Zero-point energy of ClCN with the exact kinetic energy

In ClCN, let ρ₁ and ρ₂ be the vectors from the central C to Cl and N, in units of 1.631 and 1.153 Å, and θ the angle between them. Put uᵢ = 1/|ρᵢ|, zᵢ = 1 − uᵢ and d = cos θ + 1. With the commonest isotopes and the centre of mass removed, in cm⁻¹,

H = −0.1812∇₁² − 0.9056∇₂² − (0.7267∇₁ + 1.028∇₂)² + V₁ + V₂ + (0.1812u₁² + 0.9056u₂²)(18400d + 2000d²) + W,
V₁ = 350000z₁² − 423000z₁³ + 10000000z₁⁶,
V₂ = 632000z₂² − 364000z₂³ + 1000000z₂⁶,
W = 26000z₁z₂.

The potential was fitted to B3LYP/def2-TZVPP gradients near equilibrium, except for the sixth powers, which were added to keep each Vᵢ above most of its quadratic term. The rounded numbers define H. Bound the lowest of its levels E₀ ≤ E₁ ≤ … with zero angular momentum. All claims are about this model, not about experiment.

Bounds, including any figure marked "at least", are rounded outwards (lower ones down, upper ones up), and the coefficients of inequalities in the safe direction. Gaps and percentages come from the printed bounds.

Three steps lead to a solvable operator below H. The term with the sum of gradients is the central C atom's kinetic energy, which is nonnegative and is dropped. By Sturm's theorem V₁ ≥ 280000z₁² and V₂ ≥ 509000z₂². And completing squares, 26000z₁z₂ ≥ −16700z₁² − 10200z₂².

At zero angular momentum ψ depends only on the lengths ρᵢ and on c = cos θ, and on ρ₁ρ₂ψ each −∇ᵢ² acts as −∂²/∂ρᵢ² + uᵢ²L², with L² = −∂_c(1 − c²)∂_c. What is left therefore separates, since both bonds see the same angular operator L² + 18400d + 2000d². Its lowest levels λ are at least 191.44, 574.75 and 957.7, as found in Legendre polynomials with the potential among high degrees replaced by its minimum.

Each bond is then a Kratzer problem k(−∂²/∂ρ² + λu²) + Dz², with levels D(1 − g/n²) for g = D/k and n = v + ½ + √(g + λ + ¼), v = 0, 1, …. For C–Cl, k = 0.1812 and D = 280000 − 16700 = 263300, so g ≈ 1453090 and the lowest has n − √g ≈ 0.579508 and an energy of at least 252.97. For C–N, k = 0.9056 and D = 509000 − 10200 = 498800, so g ≈ 550795 and the lowest has n − √g ≈ 0.629133 and an energy of at least 844.6. Adding the two bonds' energies at the same λ, for quanta (v₁, v₂, angular), gives E₀ ≥ 1097.57 from (0, 0, 0), E₁ ≥ 1512.84 from (0, 0, 1), E₂ ≥ 1533.25 from (1, 0, 0) and E₃ ≥ 1927.22 from (0, 0, 2) (200 ms).

That bound on E₀ is 831 under the best upper bound below, or 43% of E₀. In the best trial state below (uncertified), the central atom's kinetic energy accounts for 534 of it, the lowered stretching curves for 149 and the cross terms for 13; the other 135 is gained by relaxing the state.

Temple's inequality needs a bound on E₁ above E₀ ≈ 1928.3, and 1512.84 is below it. Call the separable operator H₀. The levels of H₀ + t(H − H₀) rise with t, so a lower bound at one t holds at all larger t, and for H. If at some t a level's Ritz value is under the known bound on the next, Lehmann's method bounds that level and all lower ones from below. Starting from the separable state (0, 0, 3), with 520 functions (25 s):

t | known | Ritz value of the level beneath, at this t | new bounds
0.16 | E₆ ≥ 2340.67 | 2315.3 | E₅ ≥ 2315.2, E₃ ≥ 2255.4
0.5 | E₃ ≥ 2255.4 | 2220.1 | E₂ ≥ 2220, E₁ ≥ 2177.3

Now take ρ₁^703 exp(−702ρ₁) ρ₂^568.7 exp(−568ρ₂) (1 − cos θ)^98 times a polynomial in ρ₁, ρ₂ and cos θ. All integrals are rational multiples of its norm (3.1 s). The Ritz energy ε is an upper bound, and with E₁ ≥ 2177.3 and the variance σ², Temple's lower bound is ε − σ²/(2177.3 − ε), provided that the denominator is positive.

degree | functions | ε | σ² | Temple's bound | gap/E₀
0 | 1 | 2014 | 239000 | 550 | 76%
2 | 10 | 1935 | 27140 | 1822 | 5.9%
4 | 35 | 1929 | 2698 | 1917 | 0.62%
6 | 84 | 1928.4 | 263.8 | 1927.2 | 0.062%
8 | 165 | 1928.32 | 26.88 | 1928.20 | 0.0062%
10 | 286 | 1928.310 | 2.756 | 1928.297 | 0.00067%

So 1928.297 ≤ E₀ ≤ 1928.310 for ClCN. The harmonic frequencies of this H are 2306.98, 744.35, 408.18 and 408.18, and half their sum, 1933.845, is too high by at least 5.5. The best state has ⟨z₁⟩ = 0.00260, ⟨z₂⟩ = 0.00289 and ⟨d⟩ = 0.010, uncertified.

Gaps and ratios use the printed bounds unless stated. Intermediate decimals and uncertified values are each rounded from full precision, but the half sum and the gain from relaxing use the printed ones. The final lower bound is the row of degree 10.